Two unequal rooms joined by two doors

The hard box 0 < x < 15, 0 < y < 9 has a thin hard wall at x = 9, open for 0 < y < 1 and 3 < y < 7. Bound the lowest levels of the continuum −∇².

Bounds, including those on the lowest level's shift, are rounded outwards (lower ones down, upper ones up). Gaps, percentages and the shift come from the printed numbers.

Without the wall, the first levels are 34π²/2025 = 0.1657 and 61π²/2025 = 0.2973. With the doors shut, the first is 2π²/81 = 0.2436939. At energy E, the mode sin qy with q = mπ/9 has κ = √(q² − E), and with unit value at the wall and zero at both ends, its slope drops there by D = κ(coth 9κ + coth 6κ).

Weinstein's method lowers the levels by relaxing ψ = 0 on the wall to the single condition ∫gψ dy = 0. Take g = 1 on (1, 1.25), 3 on (1.25, 2.75), 12 on (2.75, 3), 11 on (7, 7.25) and 2 on (7.25, 9), so that G = ∫g sin qy dy = [cos(q) + 2 cos(5q/4) + 9 cos(11q/4) − 12 cos(3q) + 11 cos(7q) − 9 cos(29q/4) − 2 cos(9q)]/q. At E = 0.216:

m | κ | D | G | G²/D ≤
1 | 0.30684i | −0.8532 | 8.194 | −78.69
2 | 0.5209 | 1.044 | 2.586 | 6.41
3 | 0.938415 | 1.8769 | 9.0670 | 43.81
4 | 1.3166 | 2.633 | −4.663 | 8.26
5 | 1.6823 | 3.365 | −1.814 | 0.98
6 | 2.042 | 4.084 | −2.933 | 2.11
7 | 2.399 | 4.798 | −1.766 | 0.66
8 | 2.7536 | 5.507 | 3.440 | 2.15
9 | 3.107 | 6.214 | 0.186 | 0.01
10 | 3.4596 | 6.919 | −1.984 | 0.57

The later terms add at most 11.19, for a total of at most −2.54. A negative total means that the constraint removes the one level below E, so λ₁ ≥ 0.216. From above, let ψ solve −∇²ψ = Eψ in each room. Across the doors it is piecewise linear, with 0 at the ends and 0 at 0.5, 2 at 3.5, 3 at 5 and 2 at 6.5. Its transform is F = [−4 sin(3q) + 10/3 sin(7q/2) + 4/3 sin(5q) + 10/3 sin(13q/2) − 4 sin(7q)]/q². At E = 0.221:

m | κ | D | F | F²D ≤
1 | 0.3149i | −1.095 | 7.9084 | −68.48
2 | 0.51613 | 1.0345 | −2.2999 | 5.48
3 | 0.93575 | 1.872 | −4.2118 | 33.21
4 | 1.3147 | 2.629 | 1.8192 | 8.71
5 | 1.681 | 3.362 | 0.649 | 1.42
6 | 2.041 | 4.082 | 0.263 | 0.29
7 | 2.398 | 4.796 | 0.334 | 0.54
8 | 2.7527 | 5.505 | −1.027 | 5.81
10 | 3.459 | 6.918 | 0.118 | 0.10
11 | 3.811 | 7.622 | 0.133 | 0.14

The modes that the table skips have F = 0. The later terms add at most 9.71, for a total of at most −3.07. This has the sign of ∫|∇ψ|² − Eψ², so λ₁ ≤ 0.221. With several functions of each kind the sums become matrices, whose negative eigenvalues count the levels. The first row below starts afresh, with a constant g on each piece of wall and a single hat function in each door, and later rows subdivide these, most finely near the wall's tips.

functions g, ψ | λ₁ | λ₂ | λ₃ | λ₄ | λ₁'s gap/shift | time
2, 2 | 0.209 to 0.226 | 0.323 to 0.348 | 0.535 to 0.556 | 0.6027 to 0.6092 | 67% | 0.1 s
10, 7 | 0.2172 to 0.2194 | 0.3333 to 0.3365 | 0.5435 to 0.5462 | 0.6046 to 0.6055 | 8.6% | 0.2 s
17, 16 | 0.21787 to 0.21837 | 0.3342 to 0.3350 | 0.5442 to 0.5449 | 0.6048 to 0.6050 | 2.0% | 0.3 s
34, 33 | 0.218072 to 0.218124 | 0.3345 to 0.3347 | 0.5445 to 0.5446 | 0.6048 to 0.6049 | 0.20% | 0.5 s

The shift of λ₁ from the shut room is 0.02556 to 0.02563, and the table divides by the first. That is 33% of what removing the wall would give, with 56% of it open.